Two-electron density-matrix bounds for butalene (C₆H₄), (12e, 12o)

The model geometry is planar D2h, with these bond lengths in Å: C1–C2, C5–C6 1.43; C1–C4, C2–C3, C3–C6, C4–C5 1.39; C3–C4 1.59; C1–H1, C2–H2, C5–H3, C6–H4 1.08. Angle: H2–C2–C3 132°. H is the Coulomb Hamiltonian of 12 electrons in the 12 natural orbitals of a ¹Ag CASSCF/cc-pVDZ solution, with 14 inner orbitals (4 ag, 3 b₃g, 4 b₁u, 3 b₂u) kept full. This finite model is defined by its integrals in double precision, and its lower bounds say nothing about the continuum.

Orbitals (D2h labels; main atomic weights):
1 (ag): σ(C1–C2, C5–C6); C1/C2/C5/C6 2p 72%, C1/C2/C5/C6 2s 20%
2 (b₂u): σ(C1–C2, C5–C6); C1/C2/C5/C6 2p 80%, C1/C2/C5/C6 2s 18%
3 (b₃u): π(C–C); C1/C2/C5/C6 2p 56%, C3/C4 2p 44%
4 (ag): σ(C3–C4); C3/C4 2p 86%
5 (b₁g): π(C1–C2, C5–C6); C1/C2/C5/C6 2p 99%
6 (b₂g): mixed π; C3/C4 2p 55%, C1/C2/C5/C6 2p 44%
7 (b₃u): mixed π; C3/C4 2p 56%, C1/C2/C5/C6 2p 44%
8 (au): π*(C1–C2, C5–C6); C1/C2/C5/C6 2p 100%
9 (b₁u): σ*(C3–C4); C3/C4 2p 80%
10 (b₂g): π*(C–C); C1/C2/C5/C6 2p 56%, C3/C4 2p 44%
11 (b₃g): σ*(C1–C2, C5–C6); C1/C2/C5/C6 2p 60%, C1/C2/C5/C6 2s 36%
12 (b₁u): σ*(C1–C2, C5–C6); C1/C2/C5/C6 2p 53%, C1/C2/C5/C6 2s 34%

The determinant Φ with occupations |222222000000⟩ lies at −229.2999 hartree. E is H's lowest singlet eigenvalue, in millihartree (mEh) from there, and −E will be called the correlation energy. How closely does each positivity condition bound E, and what does it forbid?

Energy bounds are rounded outwards (lower ones down, upper ones up). The gaps and percentages that follow come from the printed numbers, and are rounded down where marked ≥.

⟨H⟩ is linear in the one- and two-electron density matrices (the moments), so its minimum under conditions that every state obeys is a lower bound, here certified in interval arithmetic. The minimizing moments are called the optimum. With annihilators a, occupations n = a†a and their total N, ⟨B†B⟩ ≥ 0 for any linear combination B of monomials aa (D), a†a† (Q) or a†a (G). For aaa (T1) or a†aa (T2), the three-electron terms cancel in ⟨B†B + BB†⟩ ≥ 0. The moments are spin-invariant, and obey the sum rules ⟨X(N − 12)⟩ = ⟨XS_z⟩ = 0 for X = 1 or a†a. So the 12 electrons form 21 singlet and 45 triplet pairs, as do the 12 holes. The 780 distinct moments fill blocks of these sizes.
operators | Ag | B₁g | B₂g | B₃g | Au | B₁u | B₂u | B₃u
D, Q, spin 0 | 16 | 8 | 10 | 8 | 8 | 10 | 8 | 10
D, Q, spin 1 | 4 | 8 | 10 | 8 | 8 | 10 | 8 | 10
G, spin 0 | 20 | 16 | 20 | 16 | 16 | 20 | 16 | 20
G, spin 1 | 20 | 16 | 20 | 16 | 16 | 20 | 16 | 20
T1, spin 1/2 | 74 | 69 | 74 | 69 | 69 | 74 | 69 | 74
T1, spin 3/2 | 26 | 29 | 26 | 29 | 29 | 26 | 29 | 26
T2, spin 1/2 | 224 | 208 | 224 | 208 | 208 | 224 | 208 | 224
T2, spin 3/2 | 100 | 98 | 100 | 98 | 98 | 100 | 98 | 100

H couples Φ by V = 113 mEh to a function with occupations |222211110000⟩ that lies Δ = 602 above it, so those two alone reach about Δ/2 − √(V² + Δ²/4) = −21. Full CI (28,704 ¹Ag functions) gives a state Ψ with the leading weights |222222000000⟩ 0.833, |222211110000⟩ 0.040, |222220200000⟩ 0.015, |222202020000⟩ 0.015, |221221100100⟩ 0.014, |222022002000⟩ 0.010 and occupations 1.979, 1.979, 1.958, 1.957, 1.894, 1.878, 0.117, 0.114, 0.043, 0.040, 0.021, 0.020. Ψ proves E ≤ −169.00 and is numerically exact, so a lower bound's gap to that is its own slack. Among cheaper upper bounds, CISD (121 functions) gives −149.9, CISDT (731 functions) gives −152.6 and CISDTQ (3,686 functions) gives −167.96.

In the ladder, Pauli caps each spin orbital at one electron. An eigenvalue is the least value of a condition's mean square over B with coefficients of norm 1, and the last column has those below −10⁻⁵ of the next two conditions, at each optimum.
conditions | E ≥ | gap | gap over −E | seconds | eigenvalues
D | −12113 | 11944 | 7067% | 0.2 | Q −5.0, G −30
D+Pauli | −7077 | 6908 | 4088% | 0.3 | Q −1.0, G −10
DQ | −3201 | 3032 | 1794% | 0.3 | G −5.0, T1 −0.50
DG | −214.6 | 45.6 | 27% | 0.4 | Q −0.064, T1 −0.062
DQG | −207.3 | 38.3 | 23% | 0.4 | T1 −0.026, T2 −0.043
DQG+T1 | −186.32 | 17.32 | 10% | 1.7 | T2 −0.012
DQG+T2 | −171.31 | 2.31 | 1.4% | 13 | –
DQG+T1+T2 | −171.31 | 2.31 | 1.4% | 15 | –

D alone lets orbital 2 [σ(C1–C2, C5–C6)] hold 5.99 electrons, and Pauli closes 42% of the D gap.

The D+Pauli optimum violates Q, for example on orbitals 2 [σ(C1–C2, C5–C6)] and 5 [π(C1–C2, C5–C6)]. For B = a†₂↑a†₅↓, B†B = (1−n₂↑)(1−n₅↓) = 1 − n₂↑ − n₅↓ + n₂↑n₅↓ has the mean 0.003 in Ψ, but −1.000 in that optimum. In all, Q closes 56% of the D+Pauli gap. Imposing this inequality alone gives E ≥ −7056, or 0.5% of the gain from Q. All of Q on these 2 orbitals gives E ≥ −7047, or 0.8% of that gain.

The DQ optimum violates G, for example on orbitals 2 [σ(C1–C2, C5–C6)] and 11 [σ*(C1–C2, C5–C6)]. For B = a†₂↑a₁₁↑, B†B = (1−n₂↑)n₁₁↑ = n₁₁↑ − n₂↑n₁₁↑ has the mean 0.005 in Ψ, but −1.982 in that optimum. In all, G closes 99% of the DQ gap. Imposing this inequality alone gains next to nothing. All of G on these 2 orbitals gains next to nothing.

The DG optimum violates Q, for example on orbitals 4 [σ(C3–C4)], 5 [π(C1–C2, C5–C6)] and 7 [mixed π]. Take B₁ = a†₇↑a†₇↓, B₂ = a†₅↑a†₅↓ and B₃ = a†₄↑a†₄↓.
rounded mean of | Ψ | DG
B₁†B₁ = (1−n₇↑)(1−n₇↓) = 1 − n₇↑ − n₇↓ + n₇↑n₇↓ | 0.907 | 0.913
B₂†B₂ = (1−n₅↑)(1−n₅↓) = 1 − n₅↑ − n₅↓ + n₅↑n₅↓ | 0.021 | 0.017
B₃†B₃ = (1−n₄↑)(1−n₄↓) = 1 − n₄↑ − n₄↓ + n₄↑n₄↓ | 0.014 | 0.016
B₁†B₂ = a₇↓a₇↑a†₅↑a†₅↓ = a†₅↑a†₅↓a₇↓a₇↑ | −0.049 | −0.104
B₁†B₃ = a₇↓a₇↑a†₄↑a†₄↓ = a†₄↑a†₄↓a₇↓a₇↑ | −0.021 | −0.098
B₂†B₃ = a₅↓a₅↑a†₄↑a†₄↓ = a†₄↑a†₄↓a₅↓a₅↑ | 0.001 | −0.011
For B = B₁ + 3B₂ + 3B₃, the last column gives ⟨B†B⟩ = 0.913 + 9×0.017 + 9×0.016 − 6×0.104 − 6×0.098 − 18×0.011 = −0.200, against 0.820 in Ψ. In all, Q closes 16% of the DG gap. Imposing this 3×3 block alone gains next to nothing. All of Q on these 3 orbitals gains next to nothing.

The DQG optimum violates T1, for example on orbitals 5 [π(C1–C2, C5–C6)], 6 [mixed π] and 8 [π*(C1–C2, C5–C6)]. Take B₁ = a₈↑a₅↓a₅↑ and B₂ = a₈↑a₆↓a₆↑ (braces are anticommutators).
rounded mean of | Ψ | DQG
{B₁†, B₁} = n₅↑n₅↓n₈↑ + (1−n₅↑)(1−n₅↓)(1−n₈↑) = 1 − n₅↑ − n₅↓ − n₈↑ + n₅↑n₅↓ + n₅↑n₈↑ + n₅↓n₈↑ | 0.012 | 0.016
{B₂†, B₂} = n₆↑n₆↓n₈↑ + (1−n₆↑)(1−n₆↓)(1−n₈↑) | 0.045 | 0.008
{B₁†, B₂} = [n₈↑ + (1−n₈↑)]a†₅↑a†₅↓a₆↓a₆↑ = a†₅↑a†₅↓a₆↓a₆↑ | 0.017 | 0.025
In the last column the cross term's size exceeds the Cauchy–Schwarz limit √(0.016×0.008) = 0.011. For B = B₁ − B₂, ⟨B†B + BB†⟩ = 0.016 + 0.008 − 2×0.025 = −0.026, against 0.023 in Ψ. In all, T1 closes 55% of the DQG gap. Imposing this 2×2 block alone gives E ≥ −207.0, or 1.4% of the gain from T1. All of T1 on these 3 orbitals gives E ≥ −207.0, or 1.4% of that gain.

The DQG optimum violates T2, for example on orbitals 6, 7 [mixed π] and 8 [π*(C1–C2, C5–C6)]. Take B₁ = a†₈↓a₇↓a₆↑ and B₂ = a†₇↑a₈↑a₆↑.
rounded mean of | Ψ | DQG
{B₁†, B₁} = n₆↑n₇↓(1−n₈↓) + (1−n₆↑)(1−n₇↓)n₈↓ = n₈↓ + n₆↑n₇↓ − n₆↑n₈↓ − n₇↓n₈↓ | 0.023 | 0.026
{B₂†, B₂} = n₆↑(1−n₇↑)n₈↑ + (1−n₆↑)n₇↑(1−n₈↑) | 0.054 | 0.005
{B₁†, B₂} = [n₆↑ + (1−n₆↑)]a†₇↑a†₇↓a₈↓a₈↑ = a†₇↑a†₇↓a₈↓a₈↑ | 0.017 | 0.025
In the last column the cross term's size exceeds the Cauchy–Schwarz limit √(0.026×0.005) = 0.011. For B = B₁ − B₂, ⟨B†B + BB†⟩ = 0.026 + 0.005 − 2×0.025 = −0.019, against 0.043 in Ψ. In all, T2 closes 94% of the DQG gap. Imposing this 2×2 block alone gives E ≥ −207.0, or 0.8% of the gain from T2. All of T2 on these 3 orbitals gives E ≥ −206.7, or 1.7% of that gain.

The DQG+T1 optimum violates T2, for example on orbitals 4 [σ(C3–C4)], 5 [π(C1–C2, C5–C6)], 6, 7 [mixed π], 8 [π*(C1–C2, C5–C6)], 9 [σ*(C3–C4)] and 12 [σ*(C1–C2, C5–C6)]. Take B₁ = a†₅↓a₉↑a₈↑, B₂ = a†₇↓a₉↑a₆↑, B₃ = a†₉↓a₁₂↑a₄↑ and B₄ = a†₉↓a₉↑a₄↑, with {B₁†, B₃} = {B₂†, B₃} = 0.
rounded mean of | Ψ | DQG+T1
{B₁†, B₁} = (1−n₅↓)n₈↑n₉↑ + n₅↓(1−n₈↑)(1−n₉↑) = n₅↓ − n₅↓n₈↑ − n₅↓n₉↑ + n₈↑n₉↑ | 0.90700 | 0.90576
{B₂†, B₂} = n₆↑(1−n₇↓)n₉↑ + (1−n₆↑)n₇↓(1−n₉↑) | 0.05310 | 0.04999
{B₃†, B₃} = n₄↑(1−n₉↓)n₁₂↑ + (1−n₄↑)n₉↓(1−n₁₂↑) | 0.02159 | 0.02136
{B₄†, B₄} = n₄↑n₉↑(1−n₉↓) + (1−n₄↑)(1−n₉↑)n₉↓ | 0.00427 | 0.00544
{B₁†, B₂} = −[n₉↑ + (1−n₉↑)]a†₇↓a†₈↑a₆↑a₅↓ = −a†₇↓a†₈↑a₆↑a₅↓ | −0.11570 | −0.12476
{B₁†, B₄} = −[n₉↑ + (1−n₉↑)]a†₈↑a†₉↓a₅↓a₄↑ = −a†₈↑a†₉↓a₅↓a₄↑ | 0.00923 | −0.00410
{B₂†, B₄} = −[n₉↑ + (1−n₉↑)]a†₆↑a†₉↓a₇↓a₄↑ = −a†₆↑a†₉↓a₇↓a₄↑ | −0.00831 | −0.01082
{B₃†, B₄} = [n₄↑(1−n₉↓) − (1−n₄↑)n₉↓]a†₁₂↑a₉↑ = (n₄↑ − n₉↓)a†₁₂↑a₉↑ | −0.00609 | −0.00596
For B = B₁ + 6B₂ + 5B₃ + 17B₄, the last column gives ⟨B†B + BB†⟩ = 0.90576 + 36×0.04999 + 25×0.02136 + 289×0.00544 − 12×0.12476 − 34×0.00410 − 204×0.01082 − 170×0.00596 = −0.04544, against 0.78726 in Ψ. In all, T2 closes 87% of the DQG+T1 gap. Imposing this 4×4 block alone gains next to nothing. All of T2 on these 7 orbitals gives E ≥ −185.94, or 2.5% of the gain from T2.

The optima's moments, here and above, are uncertified. In this selection, n with no arrow counts both spins, and S is an orbital's spin.
rounded mean of | Ψ | DQG+T1+T2 | DQG+T1 | DQG | DQ
n₁ | 1.979 | 1.979 | 1.976 | 1.974 | 1.000
n₂ | 1.979 | 1.978 | 1.974 | 1.973 | 1.000
n₃ | 1.958 | 1.957 | 1.956 | 1.947 | 1.000
n₄ | 1.957 | 1.954 | 1.939 | 1.936 | 1.000
n₅ | 1.894 | 1.891 | 1.887 | 1.886 | 1.000
n₆ | 1.878 | 1.872 | 1.862 | 1.857 | 1.000
n₇ | 0.117 | 0.122 | 0.134 | 0.136 | 1.000
n₈ | 0.114 | 0.119 | 0.131 | 0.130 | 1.000
n₉ | 0.043 | 0.045 | 0.054 | 0.060 | 1.000
n₁₀ | 0.040 | 0.042 | 0.042 | 0.049 | 1.000
n₁₁ | 0.021 | 0.022 | 0.023 | 0.026 | 1.000
n₁₂ | 0.020 | 0.020 | 0.021 | 0.024 | 1.000
a†₇↑a†₇↓a₆↓a₆↑ | −0.126 | −0.125 | −0.084 | −0.081 | −0.219
a†₈↑a†₈↓a₅↓a₅↑ | −0.125 | −0.123 | −0.125 | −0.114 | −0.234
a†₉↑a†₉↓a₄↓a₄↑ | −0.109 | −0.110 | −0.108 | −0.107 | −0.006
S₅·S₇ | −0.025 | −0.026 | −0.029 | −0.036 | 0.000
S₆·S₈ | −0.025 | −0.026 | −0.029 | −0.034 | 0.000

So −171.31 ≤ E ≤ −169.00. CISD provably holds at least 149.9/207.3 ≥ 72.3% of the correlation energy by DQG, and 149.9/171.31 ≥ 87.5% by DQG+T1+T2.